Closed-form bounds for a C₂₃H₁₇ radical with four hexagons in the Hubbard model

The molecule is C₂₃H₁₇, with the SMILES C=Cc1ccc(C=Cc2cc3c4c(cccc4c2)C=C[CH]3)cc1. Its 23 carbons, numbered in that order, have one π orbital each, and the 26 bonds are 1–2–…–18, 19–20–21, 22–23, 3–23, 6–22, 9–18, 11–21, 12–17 and 13–19. The Hamiltonian is H = −t Σ hᵢⱼ + U Σ nᵢ↑nᵢ↓, where hᵢⱼ = Σσ (c†ᵢσ cⱼσ + h.c.) hops along a bond. Here t = 1 and U = 6, so energies are in units of t.

We bracket E₀, the lowest energy of this finite lattice model with 23 π electrons, from the bond graph and its spectrum. Working figures are rounded, while bounds come from interval arithmetic.

Bounds are rounded outwards (lower ones down, upper ones up), and working figures to the nearest. Gaps and percentages come from the printed bounds.

The graph is bipartite, with the 12 atoms 2, 4, 6, 8, 10, 12, 14, 16, 18, 19, 21 and 23 on one sublattice and 11 on the other, so by Lieb's theorem the ground state has spin 1/2. Its adjacency matrix A has one zero eigenvalue, and the others are ±x, where y = x² solves y¹¹ − 26y¹⁰ + 289y⁹ − … − 216 = 0. So x = 2.47439, 2.22464, 1.92227, 1.73205, 1.63568, 1.27320, 1 (three times), 0.85733 and 0.44914. Dropping the repulsion gives E₀ ≥ −2Σx ≥ −31.138.

At half filling the repulsion equals 3Σ(nᵢ − 1)². Shared equally among each atom's bonds, it leaves 26 dimers, whose lowest states are singlets at w/2 − √(w²/4 + 4), with w the mean of 6/degree over the two ends.

degrees | bonds | w | energy ≥
1 and 2 | 1 | 9/2 | −0.7604
2 and 2 | 7 | 3 | −1.0000
2 and 3 | 15 | 5/2 | −1.1085
3 and 3 | 3 | 2 | −1.2361

These add up to −28.0962. Give each atom all of its repulsion and half of each hop. Its d neighbours act as one orbital with hopping √d/2, so that star's lowest energy is 1.5 − √(2.25 + d). With one of degree 1, 15 of degree 2 and seven of degree 3, E₀ ≥ −0.3028 − 15×0.5616 − 7×0.7913 = −14.2659.

Langer and Mattis's bound splits H − 34.5 by spin, into two copies of Tσ + 1.5Σsᵢ(nᵢσ − ½), where Tσ is one spin's hopping and sᵢ = 2nᵢ,−σ − 1 = ±1 is conserved. With s the diagonal matrix of those signs, each is at least −½tr√(A² + 2.25 − 1.5(As + sA)). Changing sign on one sublattice reverses only the last term, so by concavity it can be dropped:
E₀ ≥ 34.5 − tr√(A² + 2.25) ≈ 34.5 − 2(2.8935 + 2.6831 + 2.4383 + 2.2913 + 2.2193 + 1.9675 + 3×1.8028 + 1.7277 + 1.5658) − 1.5 = −13.3898, and the certified bound is E₀ ≥ −13.390.

For upper bounds, let the two spins fill the negative levels of −A with opposite staggered potentials ±Δ. At Δ = 2.6, with ω = √(x² + Δ²), each eigenvalue ±x contributes −x²/ω to the hopping energy and Δ/ω to the total staggered moment.

x | eigenvalues | ω | x²/ω | Δ/ω
2.47439 | 2 | 3.58923 | 1.70583 | 0.72439
2.22464 | 2 | 3.42184 | 1.44630 | 0.75983
1.92227 | 2 | 3.23344 | 1.14278 | 0.80410
1.73205 | 2 | 3.12410 | 0.96028 | 0.83224
1.63568 | 2 | 3.07172 | 0.87099 | 0.84643
1.27320 | 2 | 2.89500 | 0.55994 | 0.89810
1.00000 | 6 | 2.78568 | 0.35898 | 0.93334
0.85733 | 2 | 2.73770 | 0.26848 | 0.94970
0.44914 | 2 | 2.63851 | 0.07645 | 0.98540
0.00000 | 1 | 2.60000 | 0.00000 | 1.00000

The hopping energy is −16.21598, and the moment per atom is m = 0.878279. Each atom's double occupancy is (1 − mᵢ²)/4, and uneven moments only lower the total, so this spin-density wave's repulsion is at most 34.5(1 − m²) ≈ 7.88760, and E₀ ≤ −8.328. A self-consistent unrestricted determinant reaches −8.351, with |n↑ − n↓| = 0.94 (1), 0.89 (2, 4, 5, 7, 8, 10, 14, 15, 16, 18, 19, 20, 21, 22, 23), 0.85 (12) and 0.84 (3, 6, 9, 11, 13, 17) on the atoms in brackets.

A product of singlets puts the six-electron ground state on the hexagons {3, 4, 5, 6, 22, 23} and {9, 10, 11, 12, 17, 18} (at most −2.6485 each) and the two-electron one on 1–2, 7–8, 13–19, 15–16 and 20–21 (3 − √13 = −0.6056 each), and leaves one electron on atom 14. The other nine bonds average to zero, so E₀ ≤ −8.324.

With the unrestricted determinant, −13.390 ≤ E₀ ≤ −8.351, a gap of 60% of that state's binding energy from separate atoms. Redoing the closed-form constructions at other U gives:

U | E₀ ≥ | ≤ spin-density wave | ≤ product of singlets | gap to the best of these
0.5 | −28.539 | −28.267 | −23.378 | 0.96%
1 | −26.232 | −25.405 | −21.009 | 3.3%
2 | −22.381 | −19.761 | −16.999 | 13%
4 | −16.934 | −11.952 | −11.479 | 42%
8 | −10.963 | −6.353 | −6.456 | 70%
16 | −6.164 | −3.230 | −3.351 | 84%